Consistent marginals for the spin-½ Heisenberg J₁–J₂ chain with a field along z

Each site n ∈ ℤ has a spin Sₙ of length ½ (ħ = 1), and

H = Σₙ [Sₙ·Sₙ₊₁ + Sₙ·Sₙ₊₂ − 1.5 Sᶻₙ].

Bound the ground-state energy per site, e, by requiring a cluster's density matrix to look translation invariant.

Gaps and percentages come from the printed, rounded numbers, unless stated otherwise.

On S₁…S₅, sharing each term equally among its copies gives

K = (1/4) (S₁·S₂ + S₂·S₃ + S₃·S₄ + S₄·S₅) + (1/3) (S₁·S₃ + S₂·S₄ + S₃·S₅) − (3/10) (Sᶻ₁ + Sᶻ₂ + Sᶻ₃ + Sᶻ₄ + Sᶻ₅),

whose translates add up to H. The lowest sectors of K begin at −0.468 for total Sᶻ = −½ (10 states), −(63 + 5√34)/120 ≈ −0.768 for ½ (10) and −0.686 for 3/2 (5). So e ≥ −0.768 (bounds are verified and rounded outwards). Averaged over translations, the true state has the same reduced density matrix (marginal) on S₁…S₄ and S₂…S₅, and minimizing ⟨K⟩ under that condition raises the bound to −0.653. To see what matters, each row below requires one more operator to have the same mean on all its copies in the cluster. Each was picked for its gain and simplicity, from up to 13 tried at that step.

operator | copies' means in the previous optimal density matrix | e ≥ | part of the full gain so far | lost if only this row is dropped (from unrounded values)
Sᶻₙ | 0.31, 0.02, −0.17, 0.02, 0.31 | −0.704 | 56% | 54%
Sₙ·Sₙ₊₁ | −0.25, −0.003, −0.003, −0.25 | −0.675 | 81% | 20%
SᶻₙSˣₙ₊₁Sˣₙ₊₂ + SᶻₙSʸₙ₊₁Sʸₙ₊₂ | −0.054, −0.028, 0.022 | −0.665 | 90% | 14%
SˣₙSˣₙ₊₂ + SʸₙSʸₙ₊₂ | −0.289, −0.333, −0.308 | −0.660 | 94% | 6%
SˣₙSˣₙ₊₁Sᶻₙ₊₃ + SʸₙSʸₙ₊₁Sᶻₙ₊₃ | 0.009, −0.026 | −0.657 | 97% | 3%

The multipliers of these conditions add terms that cancel between translates. Rounded, they give the certificate

K′ = 0.14 S₁·S₂ + 0.45 S₂·S₃ + 0.41 S₃·S₄ + 0.33 S₁·S₃ + 0.34 S₂·S₄ + 0.33 S₃·S₅ − 0.17 Sᶻ₁ − 0.29 Sᶻ₂ − 0.64 Sᶻ₃ − 0.27 Sᶻ₄ − 0.13 Sᶻ₅ − 0.29 (Sᶻ₁Sˣ₂Sˣ₃ + Sᶻ₁Sʸ₂Sʸ₃) − 0.29 (Sᶻ₂Sˣ₃Sˣ₄ + Sᶻ₂Sʸ₃Sʸ₄) + 0.58 (Sᶻ₃Sˣ₄Sˣ₅ + Sᶻ₃Sʸ₄Sʸ₅) + 0.13 (Sˣ₁Sˣ₃ + Sʸ₁Sʸ₃) − 0.23 (Sˣ₂Sˣ₄ + Sʸ₂Sʸ₄) + 0.1 (Sˣ₃Sˣ₅ + Sʸ₃Sʸ₅) + 0.19 (Sˣ₁Sˣ₂Sᶻ₄ + Sʸ₁Sʸ₂Sᶻ₄) − 0.19 (Sˣ₂Sˣ₃Sᶻ₅ + Sʸ₂Sʸ₃Sᶻ₅).

On ↑↑↑↑↓, ↑↑↑↓↑, ↑↑↓↑↑, ↑↓↑↑↑, ↓↑↑↑↑ the matrix is [[−0.285, 0.145, 0.215, 0, 0], [0.145, −0.355, 0.1325, 0.055, 0], [0.215, 0.1325, −0.37, 0.105, 0.23], [0, 0.055, 0.105, −0.425, 0.1175], [0, 0, 0.23, 0.1175, −0.315]]. The lowest sectors of K′ begin at −0.645 for total Sᶻ = −½, −0.658 for ½ and −0.659 for 3/2. So e ≥ −0.659. The last row's −0.657 uses the multipliers before rounding, and the full −0.653 uses all the conditions, in separate certificates.

Matrix-product states of bond dimension χ give e ≤ −0.547 (χ = 2), −0.588 (χ = 4), −0.594 (χ = 8) and −0.595 (χ = 16 to 32). The best product state found has −0.461, so the correlation energy is about 0.134. The table's three lower bounds impose no condition, equal means for the terms of H, and equal marginals. The gap from the third to −0.595 is given relative to the correlation energy.

cluster | states | no condition | terms of H | marginals | gap | time
S₁S₂S₃ | 8 | −1 | −19/24 | −19/24 | 147% | 0.3 s
S₁…S₄ | 16 | −0.789 | −0.752 | −0.75001 | 116% | 0.03 s
S₁…S₅ | 32 | −0.768 | −0.673 | −0.653 | 43% | 0.04 s
S₁…S₆ | 64 | −0.743 | −0.664 | −0.653 | 43% | 0.05 s
S₁…S₇ | 128 | −0.693 | −0.634 | −0.614 | 14% | 0.2 s
S₁…S₈ | 256 | −0.667 | −0.623 | −0.612 | 13% | 1 s

Hence −0.612 ≤ e ≤ −0.595. The lower bound comes from the marginals on S₁…S₈, by a separate certificate that is not printed. On S₁…S₈, operators outside H close 39% of the gap left at −0.623.

uncertified mean | optimum on 5 spins | on 8 | trial state
Sₙ·Sₙ₊₁ | −0.005 | −0.057 | −0.080
Sₙ·Sₙ₊₂ | −0.401 | −0.309 | −0.265
Sᶻₙ | 0.164 | 0.164 | 0.167
SᶻₙSˣₙ₊₁Sˣₙ₊₂ + SᶻₙSʸₙ₊₁Sʸₙ₊₂ | −0.001 | −0.018 | −0.026
SˣₙSˣₙ₊₂ + SʸₙSʸₙ₊₂ | −0.317 | −0.239 | −0.202
SˣₙSˣₙ₊₁Sᶻₙ₊₃ + SʸₙSʸₙ₊₁Sᶻₙ₊₃ | −0.001 | −0.005 | −0.005

The optimum has entropy 1.04 bits on S₁…S₅ but 1.89 on S₁…S₄, a drop that no translation-invariant state can have. On S₁…S₈ the drop is 0.42 bits.

With coefficient g on O = Sᶻₙ, equal marginals within S₁…S₇ and freshly optimized trial states with χ ≤ 16 give:

g | e ≥ | e ≤ | product state | gap | ⟨O⟩ at the optimum | in the trial state
−0.375 | −0.519 | −0.485 | −0.292 | 18% | 0.023 | 0.000
−0.75 | −0.536 | −0.501 | −0.326 | 20% | 0.071 | 0.076
−1.5 | −0.614 | −0.595 | −0.461 | 14% | 0.158 | 0.167
−2.25 | −0.769 | −0.750 | −0.686 | 30% | 0.251 | 0.271
−3 | −1.0179 | −1.0065 | −1.0012 | 215% | 0.357 | 0.422